Temple's bound by hand for the lowest Pᵉ level of charges −2, −1, +6 with masses 1, 1, ∞

Particles 1, 2 and 3 have charges −2, −1, +6 and masses 1, 1, ∞, and move in continuous space. With ħ = 1,
H = p₁²/2 + p₂²/2 − 12/r₁ − 6/r₂ + 2/r₁₂,
where r₁ and r₂ are measured from particle 3.
The Pᵉ sector has L = 1 and even parity. It has no s orbitals, so its continuum starts at E∞ = −18, the 2p energy of the pair (1, 3). Enclose its lowest level E₁ with a single exponential, relative to the binding energy B = E∞ − E₁.

Bounds are rounded outwards (lower ones down, upper ones up). Gaps and the final percentages come from the printed numbers.

The next level. Removing the positive term 2/r₁₂ lowers the first levels to −22.5 (2p2p), −20 (2p3p) and −19.125 (2p4p). On 2p2p and 2p3p, r₁₂ has the matrix D ≈ [0.9448, −0.2706; −0.2706, 2.135], and by Cauchy–Schwarz 1/r₁₂ is at least the operator that is D⁻¹ on them and 0 elsewhere (Bazley's projection). Adding 2D⁻¹ to their energies gives [−20.303, 0.278; 0.278, −19.028], with eigenvalues −20.361 and −18.970. 2p4p and the higher states stay put, so, rounding down, E₂ ≥ −19.13. With no level in between, (H − E₁)(H + 19.13) ≥ 0, which is Temple's E₁ ≥ ⟨H⟩ − σ²/(−19.13 − ⟨H⟩) for a state with ⟨H⟩ < −19.13 and variance σ².

An uncorrelated function. Take φ = A exp(−6r₁ − 2r₂), with wⱼ = xⱼ + iyⱼ, A = w₁z₂ − z₁w₂ and θᵢ the angle at particle i:
Hφ/φ = −20 − 2/r₂ + 2/r₁₂.
Here ⟨1/r₂⟩ = 1 and ⟨1/r₁₂⟩ = 939/1024, so ⟨H⟩ ≈ −20.00000 − 2.00000 + 1.83398 = −20.16602, which rounds up to −20.166. Also ⟨1/r₁₂²⟩ = 75/256 + (729/1024) ln(3) ≈ 1.075, ⟨1/r₂²⟩ = 4/3 and ⟨1/(r₂r₁₂)⟩ = 291/256. The covariances of 1/r₂ and 1/r₁₂ are
[0.3333, 0.2197; 0.2197, 0.2341].
Weighted by the coefficients in Hφ/φ, the diagonal gives 1.3332 + 0.9364 and the cross terms −1.7576, so σ² ≈ 0.512. Subtracting 0.512/1.036 gives −20.661 ≤ E₁ ≤ −20.166.

A correlated function. Take φ = A exp(−6r₁ − 2.6r₂ + 0.2r₁₂):
Hφ/φ = −21.42 − 0.8/r₂ + 1.2/r₁₂ + 1.2 cos θ₁ + 0.52 cos θ₂.
Here ⟨1/r₂⟩ ≈ 1.2111, ⟨1/r₁₂⟩ ≈ 1.0556, ⟨cos θ₁⟩ ≈ 0.38521 and ⟨cos θ₂⟩ ≈ 0.88895, so ⟨H⟩ ≈ −21.4200 − 0.9689 + 1.2667 + 0.4623 + 0.4623 = −20.1976, which rounds up to −20.197. The covariances of 1/r₂, 1/r₁₂, cos θ₁ and cos θ₂ are
[0.4977, 0.2796, 0.09320, −0.06614; 0.2796, 0.2940, −0.01936, −0.04468; 0.09320, −0.01936, 0.1702, −0.01489; −0.06614, −0.04468, −0.01489, 0.02527].
Weighted by the coefficients in Hφ/φ, the diagonal gives 0.319 + 0.423 + 0.245 + 0.007 and the cross terms −0.791, so σ² ≈ 0.203. Subtracting 0.203/1.067 gives −20.388 ≤ E₁ ≤ −20.197.

For scale, a separate calculation with 91 Hylleraas terms gives −20.215785 ≤ E₁ ≤ −20.215735, whose upper end gives B ≈ 2.22. These are several choices of exp(−αr₁ − βr₂ + γr₁₂), some tuned on a coarse grid:
choice | α, β, γ | E₁ ≤ | σ² | E₁ ≥ | gap/B
hydrogenic | 6, 3, 0 | −19.956 | 1.66 | −21.97 | 0.91
tuned for ⟨H⟩ at γ = 0 | 6, 2.2, 0 | −20.192 | 0.506 | −20.669 | 0.21
tuned for Temple at γ = 0 | 6, 2, 0 | −20.166 | 0.512 | −20.661 | 0.22
tuned for ⟨H⟩ | 6, 2.4, 0.15 | −20.207 | 0.208 | −20.401 | 0.087
tuned for Temple | 6, 2.6, 0.2 | −20.197 | 0.203 | −20.388 | 0.086
exact cusps | 6, 3, 0.5 | −20.109 | 1.36 | −21.50 | 0.63

One more term, ψ = (1 + t f) A exp(−6r₁ − 2.6r₂ + 0.2r₁₂), with t chosen for the lower bound:
f | t | E₁ ≤ | σ² | E₁ ≥ | gap/B
r₁₂² | −0.024 | −20.190 | 0.175 | −20.356 | 0.075
r₁r₂ cos θ₃ | 0.07 | −20.2003 | 0.1465 | −20.338 | 0.062
(r₁ − r₂)² | 0.013 | −20.200 | 0.194 | −20.382 | 0.082
r₂² | 0.079 | −20.208 | 0.182 | −20.377 | 0.076
The table leaves out f = r₁₂, r₁r₂, r₁, r₂ and (r₁₂ − r₂), each of which removes under 3% of the lower bound's error. For f = r₁r₂ cos θ₃, in Lehmann's form, E₁ ≥ −19.13 + ‖(H + 19.13)ψ‖²/⟨ψ|H + 19.13|ψ⟩ ≈ −19.13 − (1.343 − 1.480t + 10.32t²)/(1.068 + 0.05873t − 0.6908t²), which at t = 0.07 is at least −20.338.

Measured from −20.215735, that function's upper bound is 0.70% of B higher and its lower bound 5.5% lower, against 103% without repulsion. Bazley's small matrix itself gives E₁ ≥ −20.37, which is 6.9% lower.